The order of levels in a sextic potential in three dimensions

(a) A particle in three dimensions has H = −∇² + V with V = 4r⁶ + r⁴ − 4r² (ħ²/2m = 1). Let E(n, ℓ) be the level with n radial nodes and angular momentum ℓ ≥ 0. Place E(1, 1) among the nodeless levels E(0, ℓ).
(b) As in (a), with V = 4r⁶ + 9r⁴ − 4r².

Bounds are rounded outwards (lower ones down, upper ones up). Percentages come from the rounded numbers as printed.

(a) Sector ℓ = 1. Writing ψ = rYf(r), with Y a spherical harmonic, makes f a radial function in 5 dimensions, with ∇²f = f″ + 4f′/r and weight r⁴. Let ξ = P exp(−∫W dr) have one node. States that vanish at ξ's node form a subspace of codimension one, on which Barta's argument works on each side, so E(1, 1) ≥ inf U with U = Hξ/ξ = V + div W − W² + (2WP′ − ∇²P)/P and div W = W′ + 4W/r. W is chosen to cancel the pole, and primes mean d/dr. Take P = r² − 7/10 and W = 7r³/5 + 907r/350. Then
  2WP′ − ∇²P = 28r⁴/5 + 1814r²/175 − 10 = (28r²/5 + 100/7)(r² − 7/10)
  V + div W − W² = 51r⁶/25 − 782r⁴/125 − 112149r²/122500 + 907/70
  U = 51r⁶/25 − 782r⁴/125 + 573851r²/122500 + 1907/70
  U − 541/20 = (51/25)r²(r² − 31/20)² + (17/250)(r² − 5/3)² + 2959r²/294000 + 1/252 ≥ 0
so E(1, 1) ≥ 541/20 = 27.05.

Take φ = √r·e^(−5r²/2) and the orthogonal χ = (r² − 3/5)φ. Matrix elements are taken as (g, Hh) = ∫(g′h′ + Vgh). Averaging over the normalized φ², ⟨rⁿ⁺²⟩/⟨rⁿ⟩ = (n + 6)/10, so ⟨1/r²⟩ = 5/2, ⟨r²⟩ = 3/5, ⟨r⁴⟩ = 12/25, ⟨r⁶⟩ = 12/25, ⟨r⁸⟩ = 72/125 and ⟨r¹⁰⟩ = 504/625. Then
  (φ, Hφ) = ⟨4r⁶ + r⁴ + 21r² − 5 + 1/(4r²)⟩ = 48/25 + 12/25 + 63/5 − 5 + 5/8 = 85/8
  (φ, Hχ) = ⟨4r⁸ − 7r⁶/5 + 102r⁴/5 − 138r²/5 + 17/4 − 3/(20r²)⟩ = 288/125 − 84/125 + 1224/125 − 414/25 + 17/4 − 3/8 = −1261/1000
  (χ, Hχ) = ⟨4r¹⁰ − 19r⁸/5 + 531r⁶/25 − 1246r⁴/25 + 3181r²/100 − 33/10 + 9/(100r²)⟩ = 2016/625 − 1368/625 + 6372/625 − 14952/625 + 9543/500 − 33/10 + 9/40 = 16599/5000
  ‖χ‖² = ⟨r⁴ − 6r²/5 + 9/25⟩ = 12/25 − 18/25 + 9/25 = 3/25
The Ritz values solve (E − 85/8)(E − 5533/200) = 1590121/120000, so E(0, 1) ≤ 3829/200 − √((213/25)² + 1590121/120000) < 9.880 and E(1, 1) ≤ 3829/200 + √((213/25)² + 1590121/120000) < 28.411.

Sector ℓ = 3, where ψ = r³f(r) times a harmonic and the weight is r⁸. The state f = e^(−ar²/2) has ⟨rⁿ⁺²⟩/⟨rⁿ⟩ = (n + 9)/(2a), and kinetic energy 9a/2. So ⟨H⟩ = 9a/2 + 1287/(2a³) + 99/(4a²) − 18/a, which has a minimum near a = 4.47, and a = 5 gives E(0, 3) ≤ 45/2 + 1287/250 + 99/100 − 18/5 = 12519/500 = 25.038.

Sector ℓ = 4, where ψ = r⁴f(r) times a harmonic and the weight is r¹⁰. Here H ≥ inf U with U = V + div W − W² and div W = W′ + 10W/r. For W = 13r/3,
  div W = 143/3 and W² = 169r²/9
  U = 4r⁶ + r⁴ − 205r²/9 + 143/3
  U − 57/2 = 4r⁶ + r⁴ − 205r²/9 + 115/6 = 4r²(r² − 5/4)² + 11(r² − 95/72)² + 85/5184 ≥ 0
so E(0, 4) ≥ 57/2 = 28.5.

So E(0, 3) < E(1, 1) < E(0, 4), with 27.050 ≤ E(1, 1) ≤ 28.411, a width of 7.5% of its numerical height above E(0, 1). Numerically (uncertified), E(1, 1) ≈ 27.7554, E(0, 1) ≈ 9.7282, E(0, 3) ≈ 23.8239 and E(0, 4) ≈ 32.2847.

(b) Sector ℓ = 1. Writing ψ = rYf(r), with Y a spherical harmonic, makes f a radial function in 5 dimensions, with ∇²f = f″ + 4f′/r and weight r⁴. The harmonic potential V₀ = 25r² has levels eₙ = 5(4n + 5). Since
  V − V₀ + 129/8 = 4r⁶ + 9r⁴ − 29r² + 129/8 = (r² − 1)²(4r² + 15) + 2(r² − 3/4)² ≥ 0
min–max gives E(1, 1) ≥ 45 − 129/8 = 231/8.

Take φ = √r·e^(−3r²) and the orthogonal χ = (r² − 1/2)φ. Averaging over the normalized φ², ⟨rⁿ⁺²⟩/⟨rⁿ⟩ = (n + 6)/12, so ⟨1/r²⟩ = 3, ⟨r²⟩ = 1/2, ⟨r⁴⟩ = 1/3, ⟨r⁶⟩ = 5/18, ⟨r⁸⟩ = 5/18 and ⟨r¹⁰⟩ = 35/108. Then
  (φ, Hφ) = ⟨4r⁶ + 9r⁴ + 32r² − 6 + 1/(4r²)⟩ = 10/9 + 3 + 16 − 6 + 3/4 = 535/36
  (φ, Hχ) = ⟨4r⁸ + 7r⁶ + 55r⁴/2 − 34r² + 17/4 − 1/(8r²)⟩ = 10/9 + 35/18 + 55/6 − 17 + 17/4 − 3/8 = −65/72
  (χ, Hχ) = ⟨4r¹⁰ + 5r⁸ + 24r⁶ − 239r⁴/4 + 129r²/4 − 11/4 + 1/(16r²)⟩ = 35/27 + 25/18 + 20/3 − 239/12 + 129/8 − 11/4 + 3/16 = 1295/432
  ‖χ‖² = ⟨r⁴ − r² + 1/4⟩ = 1/3 − 1/2 + 1/4 = 1/12
The Ritz values solve (E − 535/36)(E − 1295/36) = 4225/432, so E(0, 1) ≤ 305/12 − √((95/9)² + 4225/432) < 14.41 and E(1, 1) ≤ 305/12 + √((95/9)² + 4225/432) < 36.43.

Sector ℓ = 2, where ψ = r²f(r) times a harmonic and the weight is r⁶. The state f = e^(−ar²/2) has ⟨rⁿ⁺²⟩/⟨rⁿ⟩ = (n + 7)/(2a), and kinetic energy 7a/2. So ⟨H⟩ = 7a/2 + 693/(2a³) + 567/(4a²) − 14/a, which has a minimum near a = 4.95, and a = 5 gives E(0, 2) ≤ 35/2 + 693/250 + 567/100 − 14/5 = 11571/500 < 23.15.

Sector ℓ = 4, where ψ = r⁴f(r) times a harmonic and the weight is r¹⁰. Here H ≥ inf U with U = V + div W − W² and div W = W′ + 10W/r. For W = 5r,
  div W = 55 and W² = 25r²
  U = 4r⁶ + 9r⁴ − 29r² + 55
  U − 311/8 = 4r⁶ + 9r⁴ − 29r² + 129/8 = (r² − 1)²(4r² + 15) + 2(r² − 3/4)² ≥ 0
so E(0, 4) ≥ 311/8 > 38.87.

So E(0, 2) < E(1, 1) < E(0, 4), with 28.87 ≤ E(1, 1) ≤ 36.43, a width of 35% of its numerical height above E(0, 1). These bounds don't place E(0, 3). Numerically (uncertified), E(1, 1) ≈ 35.934, E(0, 1) ≈ 14.282, E(0, 2) ≈ 22.706, E(0, 3) ≈ 32.196 and E(0, 4) ≈ 42.614.